The mixture A₃B₂ in a one-dimensional trap, with Gaussian forces

Three bosons A of mass 2 and two bosons B of mass 1 move in ℝ, each with p²/2m + ½mx² (ħ = ω = 1). A pair at distance r has V = −4 exp(−r²) for AA, V = −2 exp(−r²) for AB and V = 4 exp(−r²) for BB. E is the ground-state energy.

Bounds, including those on the pairs' levels, are rounded outwards (lower ones down, upper ones up). The gap and its percentage come from the printed numbers.

The total mass is 6 + 2 = 8. Post's identity makes H − 1/2 a sum of pair terms ½wp² + ½kr² + V, with k = mm′/8 and w = (m + m′)²/(8mm′). Bazley's projection certifies their levels.
pair | number | k | w | √(wk) | first order | level ≥
AA | 3 | 1/2 | 1/2 | 0.5000 | 0.2500 − 2.8284 | −3.0567
AB | 6 | 1/4 | 9/16 | 0.3750 | 0.1875 − 1.2649 | −1.3242
BB | 1 | 1/8 | 1/2 | 0.2500 | 0.1250 + 2.3094 | 0.6539
So E ≥ 0.5 − 3 × 3.0567 − 6 × 1.3242 + 0.6539 = −15.9614.

The internal kinetic energy of A₃ and B₂ can be reshared, since any normalized mix of pᵢ − P/N, pⱼ − P′/N′ and two species' relative momentum is conjugate to r, with P and P′ their total momenta. A share s from N bosons of total mass M gives like pairs w = 4s/M, and n unlike pairs √w = Σ√(s(N − 1)²/Mn) + √((M + M′)²/8MM′n). A gives 0.78 (was 3/4) to AA and 0.22 (was 1/4) to AB; B gives 0.82 (was 3/4) to AB and 0.18 (was 1/4) to BB (0.29 s to optimize).
pair | w, rounded down | √(wk) | first order | level ≥
AA | 0.78 × 2/3 ≥ 0.52000 | 0.5099 | 0.2550 − 2.8145 | −3.0398
AB | [√(0.22 × 1/9) + √(0.82 × 1/12) + √(1/9)]² ≥ 0.56413 | 0.3755 | 0.1878 − 1.2644 | −1.3234
BB | 0.18 × 2 ≥ 0.36000 | 0.2121 | 0.1061 + 2.4357 | 0.6064
Now E ≥ 0.5 − 3 × 3.0398 − 6 × 1.3234 + 0.6064 = −15.9534.

From above take exp(−½Σar²), with a = 1.7 for AA, 0.72 for AB and −0.35 for BB. A pair has ⟨r²⟩ = (1/2)R and ⟨exp(−r²)⟩ = (1 + R)^(−1/2), where R is its resistance in a network of conductances a. Modes within A have stiffness 3 × 1.7 + 2 × 0.72 = 6.54 and within B have stiffness 3 × 0.72 − 2 × 0.35 = 1.46. Energies are rounded up.
pair | R | (1/4)a(1/m + 1/m′) | (1/4)kR | ⟨V⟩ | all such pairs
AA | 2/6.54 ≈ 0.3058 | 0.4250 | 0.0383 | −3.5004 | −9.1113
AB | (2/3)/6.54 + (1/2)/1.46 + 1/4.320 ≈ 0.6759 | 0.2700 | 0.0423 | −1.5449 | −7.3956
BB | 2/1.46 ≈ 1.3699 | −0.1750 | 0.0429 | 2.5984 | 2.4663
With the centre of mass, E ≤ −13.5406.

So −15.9534 ≤ E ≤ −13.5406. The gap 2.4128 is 11% of the trial state's Σ|⟨V⟩| = 22.4, and resharing gained little. Gaussians of the unrounded widths overshoot the reshared levels by totals of 0.0084 for AA, 0.1768 for AB and 2.1006 for BB, leaving 0.1270 for the trial state's extra kinetic energy and rounding. Attraction wins, as E is below the free 2.5. Without the trap this state has internal energy −14.452 or less, so some of the atoms bind by themselves.

Changing only AB gives:
V for AB | A's share to AB | Post | reshared | upper
2 exp(−r²) | 0.09 | −2.827 | −2.735 | 0.090
−exp(−r²) | 0.12 | −11.167 | −11.117 | −9.122
−4 exp(−r²) | 0.37 | −26.167 | −26.084 | −23.300